Relaxation rate of a birth–death process with division

A count n = 0, 1, 2, … rises by one at rate b(n) = 16 + 3n (inflow + division) and falls by one at rate d(n) = 0.1n(n − 1)(n − 2) + 0.2n(n + 5) (three-body loss + recombination with an excess partner). Bound the generator's gap Δ, with no cut-off on n.

Bounds are rounded outwards (lower ones down, upper ones up), and the constant B in Hardy's inequality is rounded up. Percentages come from the printed bounds.

For any observable f, the differences f(n+1) − f(n) decay under a tridiagonal matrix whose row n is −d(n), a(n) = b(n) + d(n+1), −b(n+1). Constants drop out, so its lowest level is Δ. A positive trial vector with successive ratios v(n) gives Chen's Barta-type bound Δ ≥ inf κ(n), κ = a(n) − d(n)/v(n−1) − b(n+1)v(n).
With v = 1, κ = 0.3n² + 0.1n − 1.8, and runs −1.8, −1.4, −0.4, 1.2, 3.4, 6.2, …. Its least value is at n = 0, and gives no bound.

From π(n+1)/π(n) = b(n)/d(n+1), the equilibrium π runs 0.00011, 0.0014, 0.0096, 0.0393, 0.1023, 0.1790, 0.2202, 0.1980, 0.1347, 0.0713, 0.0300, 0.0103, 0.0029, …, with median 6. Hardy's inequality gives Δ ≥ 1/(4B), where B is the largest product of a tail's probability and the resistance Σ1/(πb) between it and the median. From the unrounded π, the largest on each side are 0.1527 × 0.5294 for n ≤ 4 and 0.2501 × 0.2701 for n ≥ 8. So Δ ≥ 1/(4 × 0.0809) ≥ 3.09.

To force κ ≥ x, take p(n) = b(n+1)v(n) from the pivots p(n) = a(n) − x − b(n)d(n)/p(n−1):
n | b | d | a | p at x = 8.1, rounded down | at 8.3, up
0 | 16 | 0 | 17.2 | 9.1 | 8.9
1 | 19 | 1.2 | 21.8 | 11.1 | 11
2 | 22 | 2.8 | 27.4 | 13.7 | 13.5
3 | 25 | 5.4 | 34.6 | 16.6 | 16.3
4 | 28 | 9.6 | 44 | 19.7 | 19.3
5 | 31 | 16 | 56.2 | 22.9 | 22.3
6 | 34 | 25.2 | 71.8 | 26.2 | 25.1
7 | 37 | 37.8 | 91.4 | 29.9 | 27.4
8 | 40 | 54.4 | 115.6 | 34.7 | 27.9
9 | 43 | 75.6 | 145 | 43.2 | 20.2
10 | 46 | 102 | 180.2 | 63.4 | −60.3
11 | 49 | 134.2 | 221.8 | – | –
As p(10) ≥ b(11), continue with v = 1. Then κ(11 + j) − 8.1 ≥ 0.3j² + 6.7j + 27.5 ≥ 0, so Δ ≥ 8.1. The pivot −60.3 shows that a finite block has a level at or below 8.3, so Δ ≤ 8.3.

The same two tests, with x optimized:
pivots kept | tail v | Δ ≥ | Δ ≤ | width over the best upper bound | seconds
2 | 1 | none | 14.3 | – | 0.04
4 | 1 | 0.835 | 11.6 | 131% | 0.04
6 | 1 | 4.43 | 9.98 | 68% | 0.04
9 | 1 | 7.91 | 8.50 | 7.2% | 0.04
11 | 1 | 8.173 | 8.230 | 0.70% | 0.03
13 | 1 | 8.19109 | 8.1939 | 0.034% | 0.04
15 | 1 | 8.19177 | 8.19186 | 0.0011% | 0.03

So 8.19177 ≤ Δ ≤ 8.19186, a width of 0.0011% of the upper bound. Hardy reaches 38% of that bound. The test function n has ⟨b⟩/Var n ≈ 35.0/3.29, about 1.30 times that bound (uncertified).